Freezing one spin at a time: a lower bound for a C₁₄H₁₄ dianion with one hexagon in the Hubbard model

The neutral parent is C₁₄H₁₄, with the SMILES [CH2]C([CH2])=CC1=CC=CC(=CC=C)C1=C. Its 14 carbons, numbered in that order, have one π orbital each, and the 14 bonds are 1–2–3, 4–5–…–12, 13–14, 2–4, 5–13 and 9–13. The Hamiltonian is H = −t Σ hᵢⱼ + U Σ nᵢ↑nᵢ↓, where hᵢⱼ = Σσ (c†ᵢσ cⱼσ + h.c.) hops along a bond. Here t = 1 and U = 3, so energies are in units of t.

We bound E₀, the lowest energy of this finite lattice model with 16 π electrons, from below using only 14×14 matrices.

Bounds are rounded outwards (lower ones down, upper ones up), unless marked “about”. Gaps and percentages come from the printed numbers.

The Hückel levels are ±2.324, ±1.846, ±1.523, ±1.261, ±1.068, ±0.377 and 0 (twice), so 16 free electrons close a shell below a gap of 0.377. Minimizing the one-body part and the interaction separately gives about −10.80. From above, the best determinant found, with Sᶻ = 1, gives −3.691 and a matrix-product state of bond dimension 200 gives E₀ ≤ −5.055, a correlation energy of 1.364.

Every multiplet has a state with eight electrons of each spin. Write H = H↑ + H↓, where H↑ has the up spins' one-body terms and half of the interaction. The down electrons don't move in H↑ (a Falicov–Kimball model), so its minimum is found by freezing them on eight atoms, raising those by 1.5, and filling the lowest eight levels. H↓ has the same minimum. There are 3,003 patterns, in 2,211 symmetry classes, and all were bounded in interval arithmetic in 0.2 s. These are the lowest eight and the highest two. A bond is cut if just one of its ends holds a frozen electron.

frozen on | equivalent patterns | bonds cut | moving electrons there | energy ≥
{2, 5, 7, 8, 9, 11, 13, 14} | 1 | 9 | 2.94 | −3.2856
{2, 5, 6, 7, 9, 11, 13, 14} | 1 | 9 | 2.94 | −3.2830
{2, 5, 7, 9, 10, 11, 13, 14} | 1 | 9 | 2.95 | −3.2484
{2, 4, 5, 7, 9, 11, 13, 14} | 1 | 9 | 2.97 | −3.2167
{2, 5, 6, 7, 8, 9, 11, 14} | 1 | 10 | 2.98 | −3.2108
{2, 5, 7, 9, 11, 12, 13, 14} | 1 | 10 | 3.00 | −3.1963
{2, 5, 7, 9, 10, 11, 12, 13} | 1 | 9 | 2.97 | −3.1771
{2, 5, 7, 8, 9, 10, 11, 14} | 1 | 10 | 2.99 | −3.1764
{1, 3, 4, 6, 8, 10, 12, 14} | 1 | 12 | 3.58 | −2.0238
{1, 2, 3, 4, 10, 11, 12, 14} | 1 | 3 | 3.15 | −2.0144

With {2, 5, 7, 8, 9, 11, 13, 14} frozen, the filled levels are −1.420, −1.143, −0.915, −0.355, −0.243, 0, 0.231 and 0.559, and the next is 1.596. Before rounding, the filled levels add up to the table's first energy, so E₀ ≥ 2×(−3.2856) = −6.5712. That closes 74% of the distance from −10.80 to the upper bound and leaves 111% of the correlation energy.

Nothing yet makes the frozen and the moving electrons share one density, as the two spins do at Sᶻ = 0 in any multiplet. Adding Σ wᵢ(nᵢ↑ − nᵢ↓) to H↑ and subtracting it from H↓ leaves H unchanged, and keeps the halves mirror images. A moving electron now pays wᵢ and a frozen one −wᵢ. The table gives mean densities per spin and atom for the pattern above, each rounded on its own, and tuned values of w, with w₁ = 0.

equivalent atoms | frozen | moving | trial state | w
1, 3 | 0 | 0.89 | 0.53 | 0
2 | 1 | 0.30 | 0.54 | −0.21
4 | 0 | 0.83 | 0.62 | −0.08
5 | 1 | 0.32 | 0.57 | −0.2
6 | 0 | 0.79 | 0.58 | −0.13
7 | 1 | 0.36 | 0.56 | −0.17
8 | 1 | 0.54 | 0.59 | −0.13
9 | 1 | 0.37 | 0.57 | −0.19
10 | 0 | 0.81 | 0.62 | −0.09
11 | 1 | 0.26 | 0.56 | −0.17
12 | 0 | 0.86 | 0.58 | −0.06
13 | 1 | 0.52 | 0.56 | −0.2
14 | 1 | 0.27 | 0.58 | −0.04

lowest patterns now | bonds cut | filled levels' sum ≥ | Σw over the pattern | energy ≥
{1, 2, 4, 6, 8, 10, 13, 14} | 10 | −3.6865 | −0.88 | −2.8065
{2, 6, 8, 10, 11, 12, 13, 14} | 10 | −3.8364 | −1.03 | −2.8064
{1, 2, 4, 6, 8, 10, 11, 13} | 11 | −3.8130 | −1.01 | −2.8030
{2, 6, 8, 9, 10, 11, 12, 13} | 8 | −3.9828 | −1.18 | −2.8028
{1, 4, 6, 8, 10, 11, 13, 14} | 11 | −3.6421 | −0.84 | −2.8021
{1, 2, 4, 6, 8, 9, 11, 13} | 10 | −3.9119 | −1.11 | −2.8019

So E₀ ≥ 2×(−2.8065) = −5.6130, and the gap shrinks by 63%, to 41% of the correlation energy. For other U and electron numbers N the same steps give:

U | N | a lowest pattern at w = 0 | bonds cut | E₀ ≥ | with tuned w | E₀ ≤ (determinant)
−4 | 16 | {1, 3, 4, 6, 8, 10, 12, 13} | 14 | −41.185 | −40.687 | −38.471
0.5 | 16 | {2, 5, 7, 8, 9, 11, 13, 14} | 9 | −14.826 | −14.555 | −14.458
2 | 16 | {2, 5, 7, 8, 9, 11, 13, 14} | 9 | −9.628 | −8.841 | −7.723
4 | 16 | {2, 5, 7, 8, 9, 11, 13, 14} | 9 | −3.734 | −2.702 | −0.174
8 | 16 | {2, 5, 7, 8, 9, 11, 13, 14} | 9 | 6.309 | 7.239 | 10.499
16 | 16 | {2, 4, 5, 6, 8, 9, 10, 13} | 6 | 23.640 | 24.350 | 27.532
3 | 14 | {2, 4, 6, 8, 10, 12, 13} | 13 | −10.250 | −10.250 | −8.141
3 | 18 | {2, 5, 6, 7, 8, 9, 10, 11, 13} | 6 | −1.812 | −0.279 | 1.488